Frustrated O(3) quantum rotors on the kagome lattice

Each site of the infinite kagome lattice (corner-sharing triangles) has a unit vector n with 3 components, whose squared angular momentum L² has levels l(l + 1). A site has 4 neighbours.
H = ½ Σ L_i² + 6 Σ_⟨ij⟩ n_i·n_j.
Bound the ground-state energy per site, e.

Bounds are rounded outwards (lower ones down, upper ones up). Gaps come from the printed bounds.

Write the coupling as −12n·γn, where the matrix γ has −1/4 on bonds. Since (Σ n)² ≥ 0 on each triangle, −1 ≤ γ ≤ 1/2, and dropping L² gives e ≥ −6. Next give each bond the share |γ_ij| of its ends' kinetic energy. Its ground state is rotation invariant, and there it is |γ_ij| times the pendulum L² − 24 cos θ, with cos θ = −n_i·n_j, which is tridiagonal on the zonal harmonics C_l, since cos θ C_l = ((l + 1)C_(l+1) + l C_(l−1))/(2l + 1). Its off-diagonal entries are negative, so putting any positive numbers in place of the C_l bounds it by the least ratio of a row's value to its C_l. Successive ratios C_l/C_(l−1) = 0.733, 0.542, 0.407, 0.311, 0.246, 0.238, 1, 1, … give at least −17.6. The shares add up to ½ per site, so e ≥ −8.800.

Completing a square gives L_i² ≥ div F_i − F_i² for any tangent field F_i. For a matrix B = b(γ), let F_i be the part of (Bn)_i tangent to the sphere, and s = n_i·(Bn)_i. Then L_i² ≥ 2(B_ii − s) + s² − (Bn)_i², and s² − 2s ≥ −1. What is left of H is a quadratic form in unit vectors, which its extreme eigenvalue bounds, so
e ≥ tr b − 1/2 − ½ max(b² + 24γ),
with the trace taken per site and the maximum over −1 ≤ γ ≤ 1/2. Closed walks give tr γ² = 4/4² = 1/4, tr γ³ = −4/4³ = −1/16, tr γ⁴ = 28/4⁴, tr γ⁵ = −60/4⁵ and tr γ⁶ = 264/4⁶, while tr γ = 0.
b = 2.48 − 3.56γ has tr b = 2.48 and b² + 24γ = 6.1504 + 6.3424γ + 12.6736γ² ≤ 12.49, so e ≥ −4.265.
b = 3.23 − 4.37γ − 1.94γ² has tr b = 2.745 and b² + 24γ = 10.4329 − 4.2302γ + 6.5645γ² + 16.9556γ³ + 3.7636γ⁴ ≤ 12.314, so e ≥ −3.912.
b = 3.43 − 4γ − 2.95γ² − 1.54γ³ has tr b = 2.78875 and b² + 24γ = 11.7649 − 3.44γ − 4.237γ² + 13.0356γ³ + 21.0225γ⁴ + 9.086γ⁵ + 2.3716γ⁶ ≤ 12.25, so e ≥ −3.837.
The spherical model's b = √(12.175 − 24γ) has tr b ≥ 2.8285 by Gauss quadrature, so e ≥ −3.759.

From above, independent rotors with |ψ|² = exp(κ cos θ), about axes that sum to zero on each triangle, have ⟨cos θ⟩ = m(κ) = coth κ − 1/κ and energy ¼κm − 6m². At κ = 6.4, m = 0.8438 and e ≤ −2.921. If |ψ|² is the distribution of the directions of correlated Gaussian vectors, the bound is only −2.761.

The table collects the lower bounds, by the degree of b. Gaps to −2.921 are relative to the best trial state's |e|, 2.921.
method | e ≥ | gap | seconds
single bonds | −8.800 | 201% | –
degree 1 | −4.265 | 46% | 0.006
degree 2 | −3.912 | 34% | 0.009
degree 3 | −3.837 | 31% | 0.01
degree 5 | −3.777 | 29% | 0.03
degree 8 | −3.764 | 29% | 0.1
square root | −3.759 | 29% | 0.08
So −3.759 ≤ e ≤ −2.921. Second-order perturbation theory gives −(2 × 36)/6 ≈ −12.000, below the proved floor.

With N components, the coupling scaled as N(N − 1), and the better lower bound's gap relative to the size of the upper bound:
N | factor | e ≥ (bonds) | e ≥ (square root) | e ≤ | state | gap
2 | 1/3 | −3.036 | −1.338 | −1.059 | product | 26%
5 | 10/3 | −28.62 | −11.96 | −9.97 | Gaussian | 20%
9 | 12 | −101.48 | −41.83 | −37.88 | Gaussian | 10%
16 | 40 | −335.60 | −137.30 | −129.92 | Gaussian | 5.7%
32 | 496/3 | −1380.00 | −562.05 | −546.82 | Gaussian | 2.8%